Testing the correlations of five spins 3/2

Let Cᵢⱼ = 4⟨Sᵢ·Sⱼ⟩, with ħ = 1. Does any state have these values?
  (a) C₁₂ = −10.4, C₁₃ = −8.5, C₁₄ = −8.9, C₁₅ = −2, C₂₃ = −2.5, C₂₄ = −1.7, C₂₅ = −7.6, C₃₄ = −2, C₃₅ = −9.5, C₄₅ = 0.6
  (b) C₁₂ = −6.4, C₁₃ = −5.6, C₁₄ = −7.1, C₁₅ = 1.6, C₂₃ = −6.1, C₂₄ = −7.1, C₂₅ = 1.1, C₃₄ = 4.6, C₃₅ = −5.6, C₄₅ = −12.6
  (c) C₁₂ = −6.3, C₁₃ = −2.4, C₁₄ = −1.7, C₁₅ = −9.6, C₂₃ = −6.3, C₂₄ = −13.5, C₂₅ = −2.1, C₃₄ = 4.8, C₃₅ = −7.4, C₄₅ = −4.4
  (d) C₁₂ = −4.4, C₁₃ = −0.1, C₁₄ = −9.8, C₁₅ = −14.8, C₂₃ = −7.3, C₂₄ = −5.6, C₂₅ = −1.1, C₃₄ = −1.4, C₃₅ = −3.9, C₄₅ = 3.3

(a) Each lies in a pair's range, [−15, 9]. The total spin S of a group fixes Σ Sᵢ·Sⱼ over its pairs at [S(S+1) − Σ s(s+1)]/2, and two groups with largest spins a ≥ b have a scalar product of at least −b(a + 1). So sums of C have floors, which the tables test on each group of sites.

For three sites, the sum over all pairs is at least 4·(3/4 − 3·(15/4))/2, at S = 1/2. The sum from each site in turn to the rest, such as C₁₂ + C₁₃, is at least 4·(−3/2)·4.
sites | all pairs ≥ −21 | each site with the rest ≥ −24
1 2 3 | −21.4 | −18.9, −12.9, −11
1 2 4 | −21 | −19.3, −12.1, −10.6
1 2 5 | −20 | −12.4, −18, −9.6
1 3 4 | −19.4 | −17.4, −10.5, −10.9
1 3 5 | −20 | −10.5, −18, −11.5
1 4 5 | −10.3 | −10.9, −8.3, −1.4
2 3 4 | −6.2 | −4.2, −4.5, −3.7
2 3 5 | −19.6 | −10.1, −12, −17.1
2 4 5 | −8.7 | −9.3, −1.1, −7
3 4 5 | −10.9 | −11.5, −1.4, −8.9

So no state has them: C₁₂ + C₁₃ + C₂₃ = −10.4 − 8.5 − 2.5 = −21.4 is 1.9% beyond its floor.

(b) Each lies in a pair's range, [−15, 9].

sites | all pairs ≥ −21 | each site with the rest ≥ −24
1 2 3 | −18.1 | −12, −12.5, −11.7
1 2 4 | −20.6 | −13.5, −13.5, −14.2
1 2 5 | −3.7 | −4.8, −5.3, 2.7
1 3 4 | −8.1 | −12.7, −1, −2.5
1 3 5 | −9.6 | −4, −11.2, −4
1 4 5 | −18.1 | −5.5, −19.7, −11
2 3 4 | −8.6 | −13.2, −1.5, −2.5
2 3 5 | −10.6 | −5, −11.7, −4.5
2 4 5 | −18.6 | −6, −19.7, −11.5
3 4 5 | −13.6 | −1, −8, −18.2

For four sites, the sum over all pairs is at least 4·(0 − 4·(15/4))/2, at S = 0. The sum from each site in turn to the rest, such as C₁₂ + C₁₃ + C₁₄, is at least 4·(−3/2)·(11/2). The three ways of splitting them into two pairs give sums such as C₁₃ + C₁₄ + C₂₃ + C₂₄, of at least 4·(−3)·4.
sites | all pairs ≥ −30 | each site with the rest ≥ −33 | two against two ≥ −48
1 2 3 4 | −27.7 | −19.1, −19.6, −7.1, −9.6 | −25.9, −15, −14.5
1 2 3 5 | −21 | −10.4, −11.4, −17.3, −2.9 | −9, −16.5, −16.5
1 2 4 5 | −30.5 | −11.9, −12.4, −26.8, −9.9 | −11.5, −24.5, −25
1 3 4 5 | −24.7 | −11.1, −6.6, −15.1, −16.6 | −6.5, −12, −30.9
2 3 4 5 | −25.7 | −12.1, −7.1, −15.1, −17.1 | −7, −13, −31.4

So no state has them: C₁₂ + C₁₄ + C₁₅ + C₂₄ + C₂₅ + C₄₅ = −6.4 − 7.1 + 1.6 − 7.1 + 1.1 − 12.6 = −30.5 is 1.7% beyond its floor.

(c) Each lies in a pair's range, [−15, 9].

sites | all pairs ≥ −21 | each site with the rest ≥ −24
1 2 3 | −15 | −8.7, −12.6, −8.7
1 2 4 | −21.5 | −8, −19.8, −15.2
1 2 5 | −18 | −15.9, −8.4, −11.7
1 3 4 | 0.7 | −4.1, 2.4, 3.1
1 3 5 | −19.4 | −12, −9.8, −17
1 4 5 | −15.7 | −11.3, −6.1, −14
2 3 4 | −15 | −19.8, −1.5, −8.7
2 3 5 | −15.8 | −8.4, −13.7, −9.5
2 4 5 | −20 | −15.6, −17.9, −6.5
3 4 5 | −7 | −2.6, 0.4, −11.8

So no state has them: C₁₂ + C₁₄ + C₂₄ = −6.3 − 1.7 − 13.5 = −21.5 is 2.4% beyond its floor.

(d) Each lies in a pair's range, [−15, 9].

sites | all pairs ≥ −21 | each site with the rest ≥ −24
1 2 3 | −11.8 | −4.5, −11.7, −7.4
1 2 4 | −19.8 | −14.2, −10, −15.4
1 2 5 | −20.3 | −19.2, −5.5, −15.9
1 3 4 | −11.3 | −9.9, −1.5, −11.2
1 3 5 | −18.8 | −14.9, −4, −18.7
1 4 5 | −21.3 | −24.6, −6.5, −11.5
2 3 4 | −14.3 | −12.9, −8.7, −7
2 3 5 | −12.3 | −8.4, −11.2, −5
2 4 5 | −3.4 | −6.7, −2.3, 2.2
3 4 5 | −2 | −5.3, 1.9, −0.6

So no state has them: C₁₄ + C₁₅ = −9.8 − 14.8 = −24.6 is 2.5% beyond its floor, and is one of two sums in this table that fail.